Bounds on the spin states of a triangle of two-orbital ions with two electrons

The cluster has six orbitals and two electrons, with model parameters in eV:
- ions A and C: orbitals a and b at ε = 0, with a raised by 0.3; U = 2.5, J = 0.5
- ion B: orbitals a and b at ε = 0, with a raised by 0.3; U = 2.5, J = 0.5
Each atom has Σ εᵢnᵢ + U Σ nᵢ↑nᵢ↓, plus Kanamori's (U − 5J/2)nᵢnⱼ − 2J Sᵢ·Sⱼ + J(c†ᵢ↑c†ᵢ↓cⱼ↓cⱼ↑ + h.c.) for each pair of its orbitals. The hopping −t Σσ (c†ᵢσ cⱼσ + h.c.) has t = 0.6 for A(a)–B(a), B(a)–C(a) and A(a)–C(a); t = 0.3 for A(b)–B(b), B(b)–C(b) and A(b)–C(b).

E(S) is this finite model's lowest energy with total spin S. Which spin is lowest, and how much of the Hilbert space does a proof need?

Bounds are rounded outwards (lower ones down, upper ones up, after a tiny safety margin that can shift even round values). Unless stated otherwise, differences and percentages come from the printed numbers.

Write n(s) for an atom with n electrons and spin s. The atomic multiplets used below are
- A and C: 0(0) at 0; 1(1/2) at 0 and 0.3; 2(1) at 1.3; 2(0) at 2.217 and 3.383
- B: 0(0) at 0; 1(1/2) at 0 and 0.3

Sort the states of spin S into classes by the multiplet on each atom, merging classes that differ by a symmetry of the bond pattern. If a state's parts have lengths xₖ, then ⟨H⟩ ≥ Σ fₖxₖ² − 2Σ τₖₗxₖxₗ, where fₖ is class k's atomic energy and τₖₗ, for l < k, is the norm of the hopping between two classes. So this comparison matrix's lowest eigenvalue bounds E(S) from below. H also conserves the parity of the electron count in each of {A(a), B(a), C(a)} and {A(b), B(b), C(b)}, so each parity sector can have its own matrix, and E(S) is at least the least of their bounds. Numerically a lowest state lies in (even, even) for S = 0 and (odd, odd) for S = 1. There the matrix has four classes for S = 0 and two classes for S = 1. Hopping within a class lowers f by the amount shown.

class | A B C | f | τ to earlier rows, S = 0 | τ to earlier rows, S = 1 | x² at the bound, S = 0 | true weight
1 | 1(1/2) 1(1/2) 0(0) | 0 | 0.600 within | no such state | 0.164 | 0.007
2 | 1(1/2) 1(1/2) 0(0) | 0.3 | no such state | 0.900 within | – | –
3 | 1(1/2) 1(1/2) 0(0) | 0.6 | 1.20 within | no such state | 0.677 | 0.854
4 | 2(1) 0(0) 0(0) | 1.3 | no such state | 1.27 to 2 | – | –
5 | 2(0) 0(0) 0(0) | 2.217 | 0.738 to 1, 0.836 to 3 | no such state | 0.075 | 0.057
6 | 2(0) 0(0) 0(0) | 3.383 | 0.418 to 1, 1.48 to 3 | no such state | 0.084 | 0.082

With their entries unrounded, the matrices' lowest eigenvalues are at least −1.398 and −1.239. Next, keep all states below a cut in f. Alone they give an upper bound. Keeping their coupling to the rest, whose own block is replaced by floors from its comparison matrix, gives a lower bound. For S = 0 the cuts keep 12 and 18 of 21 states. The last row is a verified diagonalization, and the others took 0.04 s in all.

method | E(0) | E(1)
classes by charge alone | ≥ −1.397 | ≥ −1.239
classes by multiplet | ≥ −1.398 | ≥ −1.239
classes by multiplet and parity | ≥ −1.398 | ≥ −1.239
cut at 1 eV | [−1.273, −0.599] | [−1.239, −0.599]
cut at 3 eV | [−1.273, −1.079] | [−1.239, −1.238]
all states | [−1.2729, −1.2728] | [−1.2383, −1.2382]

For S = 0 the multiplet bound in the sector shown misses the last row's upper end by 0.1252 eV, or 9.8% of |E(0)|, which measures the gain from hopping. Making the true state's couplings between classes all negative accounts for 100% of the unrounded slack; that part is interference around loops of classes. Finer classes needn't help: for S = 0, splitting the charge classes by multiplet lowers the bound. The ground state is a singlet, and the triplet is 34.5 to 34.7 meV higher. Given its upper bound, the rows down to classes by charge alone already exclude the other spin shown.

With every hopping scaled, the bound by multiplet and parity and a numerical eigenvector give these brackets.

factor | E(0) | E(1) | width/|E(0)|
0.25 | [−0.1692, −0.1674] | [−0.07501, −0.07499] | 1.1%
0.5 | [−0.413, −0.366] | [−0.38969, −0.38968] | 13%
1.5 | [−2.561, −2.393] | [−2.11680, −2.11679] | 7.0%
2 | [−3.763, −3.546] | [−3.00517, −3.00516] | 6.1%